The low levels of He₂H₂⁵⁺ as a piece of the body-centred cubic lattice

Nuclei 1–4, of charges 1, 2, 2, 1, are fixed at (0,0,1), (1,1,0), (2,2,1) and (3,3,2), in units of 1.2/√3. An electron in ℝ³, at distances r₁, …, r₄ from them, has H = −½Δ − 1/r₁ − 2/r₂ − 2/r₃ − 1/r₄ in atomic units. Which levels lie below −2.42, and in what order?

Bounds are rounded outwards (lower ones down, upper ones up). Gaps come from the printed bounds.

The point group is Cs, and no two sites are equivalent. Its 2 symmetry sectors are named here by a function that belongs to each, about the centroid, (s) being the invariant one. The second level of (s) is called 2(s). One s orbital on each of the 4 sites spans 4×(s), and the 12 p orbitals span 8×(s) and 4×(x−y).

The table gives the distances Rᵢⱼ and, from their unrounded values, the potential of the other charges Zⱼ and ⟨H⟩ (rounded up) in each nucleus's own 1s orbital.
site | to 1 | to 2 | to 3 | to 4 | Σ Zⱼ/Rᵢⱼ | 1s energy
1 | 0 | 1.2 | 1.96 | 3.02 | 3.02 | −3.12
2 | 1.2 | 0 | 1.2 | 2.4 | 2.92 | −4.84
3 | 1.96 | 1.2 | 0 | 1.2 | 3.01 | −4.93
4 | 3.02 | 2.4 | 1.2 | 0 | 2.83 | −2.97

By Birman–Schwinger, the levels below −(2.2)²/2 are as many as the eigenvalues above 2.2 of Σ ZᵢPᵢₙ/n, where Zᵢ is site i's charge and Pᵢₙ projects on its shell n of Sturmians (hydrogen orbitals with exponent 2.2) in the inner product of −½Δ + 2.42. Past shell N, replacing 1/n by 0 can only lower that count, and by 1/(N+1) only raise it. The larger count is finite once 6/(N+1) < 2.2, from N = 2 on. Interval arithmetic gives these numbers of levels in each sector, and of states in all:
N | (s) | (x−y) | states | time
2 | 2–9 | 0–2 | 2–11 | 20 ms
3 | 2–5 | 0–1 | 2–6 | 30 ms
4 | 3–4 | 1 | 4–5 | 40 ms
6 | 4 | 1 | 5 | 0.1 s
So exactly 5 states, not counting spin, lie below −2.42.

Moving the exponent from 2.2 until a count changes encloses each level E.
level | N=4 (0.3 s) | N=6 (0.5 s) | N=10 (3.2 s) | functions | last gap/(−E)
1(s) | [−5.45, −5.06] | [−5.37, −5.25] | [−5.338, −5.307] | 880 | 0.6%
2(s) | [−4.35, −3.65] | [−4.21, −4.01] | [−4.155, −4.109] | 880 | 1%
3(s) | [−3.03, −2.70] | [−2.952, −2.877] | [−2.934, −2.920] | 880 | 0.5%
4(s) | [−2.73, −2.18] | [−2.61, −2.47] | [−2.571, −2.550] | 880 | 0.8%
1(x−y) | [−2.71, −2.54] | [−2.682, −2.654] | [−2.6769, −2.6740] | 660 | 0.1%
Of 4 pairs of levels in different sectors, these columns order 2, 4 and 4. N = 10 proves 1(s) < 2(s) < 3(s) < 1(x−y) < 4(s).

The first excitation, to 2(s), costs between 1.15 and 1.23.

With all lengths times 2, N = 10 gives 1(s) in [−3.64, −3.52], 2(s) in [−3.44, −3.29], 3(s) in [−2.080, −2.048], 1(x−y) in [−1.8889, −1.8806] and 4(s) in [−1.991, −1.956]. So on the way 1(x−y) crosses 4(s).